12 + 5 + 4 unequal charges on the sphere S² with the logarithmic repulsion −ln r

21 classical particles lie on the unit sphere in ℝ³: 12 of kind A with charge q = 1, 5 of kind B with charge q = 2 and 4 of kind C with charge q = 4. A pair at chord distance r has the energy qq′ times −ln r. Enclose the lowest total energy E₀.

Bounds are rounded outwards (lower ones down, upper ones up). Unless stated otherwise, gaps come from the printed bounds.

With t = x·y = 1 − r²/2, two unit charges have f(t) = −½ ln(2 − 2t). The zonal polynomials of S² are P₁ = t, P₂ = (3t² − 1)/2, P₃ = (5t³ − 3t)/2, P₄ = (35t⁴ − 30t² + 3)/8, … By the addition theorem, Σ_ij z_i z_j P_k(t_ij) ≥ 0 for any weights z.

First take z = q. Then any h = Σ c_k P_k ≤ f with c₁, c₂, … ≥ 0 gives E₀ ≥ [1444c₀ − 96h(1)]/2, as Σq = 38 and Σq² = 96. That is the Delsarte–Yudin problem for M = 361/24 ≈ 15.042 equal particles. If their low multipoles vanished, a particle's partners would have Σ t^j = M⟨t^j⟩ − 1, with the uniform average ⟨t^j⟩, that is −1, 4.0139, −1, 2.0083, −1, 1.1488, … The best h of degree m touches f at the nodes t of their Gauss or Radau rule, with weights w, and proves 48 Σ w f. The table uses the unrounded t and w.
m | t (w) | f(t) | lower bound
1 | −0.071 (14.04) | −0.3810 | −256.8
2 | −1 (3.45), 0.231 (10.59) | −0.6931, −0.2152 | −224.2
3 | −0.621 (6.76), 0.440 (7.28) | −0.5880, −0.05695 | −210.84
4 | −1 (1.43), −0.385 (6.76), 0.520 (5.85) | −0.6931, −0.5094, 0.01992 | −207.47
5 | −0.835 (3.12), −0.215 (5.78), 0.553 (5.14) | −0.6501, −0.4439, 0.05635 | −206.57

A single h touches f at the same t for all pairs, whatever their charges. Instead give pairs of the kinds a and b their own h_ab = c_ab + Σ G_k[a, b] P_k ≤ f. If the matrices G_k are positive semidefinite, each multipole term T_k = ½ Σ_ij q_i q_j G_k[a_i, a_j] P_k(t_ij) is nonnegative, and E is a constant plus Σ_pairs qq′(f − h_ab) + Σ T_k. A certificate of degree 3, checked in interval arithmetic, is
h_AA = −0.24532 + 0.6465 P₁ + 0.2531 P₂ + 0.1144 P₃
h_AB = −0.24551 + 0.6341 P₁ + 0.2403 P₂ + 0.0965 P₃
h_AC = −0.24951 + 0.6089 P₁ + 0.212 P₂ + 0.0688 P₃
h_BB = −0.24691 + 0.622 P₁ + 0.2283 P₂ + 0.0816 P₃
h_BC = −0.25241 + 0.5973 P₁ + 0.2013 P₂ + 0.0581 P₃
h_CC = −0.26015 + 0.5736 P₁ + 0.1776 P₂ + 0.0414 P₃
The G_k pass an exact positivity test, with determinants 5.3×10⁻¹⁰, 8.9×10⁻¹⁰, 5.8×10⁻¹¹. The constant is qq′c_ab for each pair, less ½q² Σ_k G_k[a, a] for each particle:
E₀ ≥ 66 × (−0.24532) + 120 × (−0.24551) + 192 × (−0.24951) + 40 × (−0.24691) + 160 × (−0.25241) + 96 × (−0.26015) − 6 × 1.014 − 10 × 0.9319 − 32 × 0.7926 = −209.56084.

Semidefinite programs give the best certificates. The middle columns are the dual optimum's nearest shell with at least 0.05 partners, as t (partners), and are uncertified.
degree | A around A | A around B | A around C | B around B | B around C | C around C | lower bound | seconds
1 | 0.015 (11) | −0.012 (12) | −0.071 (12) | −0.04 (4) | −0.101 (5) | −0.166 (3) | −256.4 | 0.1
2 | 0.352 (9.13) | 0.313 (8.87) | 0.228 (8.44) | 0.273 (3.6) | 0.183 (3.45) | 0.086 (2.69) | −223.4 | 0.2
3 | 0.591 (6.98) | 0.543 (5.53) | 0.424 (5.4) | 0.493 (2.3) | 0.369 (2.77) | 0.237 (1.97) | −209.54 | 0.2
5 | 0.768 (4.55) | 0.699 (2.21) | 0.51 (4.78) | 0.627 (2.68) | 0.438 (1.88) | 0.252 (1.93) | −204.11 | 0.3
8 | 0.819 (2.22) | 0.722 (3.32) | 0.588 (3.98) | 0.616 (1.61) | 0.461 (1.7) | 0.295 (1.43) | −203.159 | 0.6
13 | 0.817 (2.01) | 0.733 (3.03) | 0.587 (4.47) | 0.636 (1.16) | 0.474 (1.96) | 0.294 (0.81) | −203.1027 | 0.99
22 | 0.817 (1.94) | 0.733 (3.05) | 0.587 (4.57) | 0.636 (1.16) | 0.474 (1.93) | 0.294 (0.77) | −203.1022 | 2.3

The best of 800 numerical descents (point group C1) has its nearest pairs in these ranges (up to four in a row).
pairs | t (partners) | energy of all such pairs
A around A | 0.85 to 0.78 (1.83), 0.58 (0.17), 0.47 to 0.39 (1), 0.32 to 0.3 (0.5) | −16.6040
A around B | 0.76 to 0.69 (3.2), 0.61 (0.2), 0.44 (0.2), 0.36 to 0.25 (1.8) | −26.5110
A around C | 0.63 to 0.53 (4), 0.43 (0.25), 0.2 (0.25), 0.09 to −0.06 (2) | −55.4552
B around B | 0.67 to 0.63 (0.8), 0.16 to 0.1 (1.2), −0.07 (0.4), −0.36 (0.4) | −12.7974
B around C | 0.5 to 0.43 (2), −0.03 to −0.1 (0.75), −0.21 (0.25), −0.5 to −0.59 (1) | −53.0364
C around C | 0.31 to 0.26 (1), −0.25 to −0.3 (1.5), −0.84 (0.5) | −38.6299
So −203.1022 ≤ E₀ ≤ −203.0339. Relative to the correlation energy (the 72.85 saved over random positions), the gap is 4.9% with a single h of degree 5, and with matrices 73% at degree 1, 28% at 2, 8.9% at 3, 1.5% at 5, 0.17% at 8, 0.094% at 13 and 0.094% at 22.

From unrounded values, the last gap comes from f − h on AC pairs (14%), f − h on AB pairs (12%), T₈ (11%), T₆ (10%) and other terms, each no larger (53% in all). In the degree-22 certificate, the top eigenvectors of G₁, G₂, …, times the charges, weight a C 3.68, 3.07, 2.23, 1.27, 0.28, −0.6, −1.26 times as much as an A, against the charge ratio 4.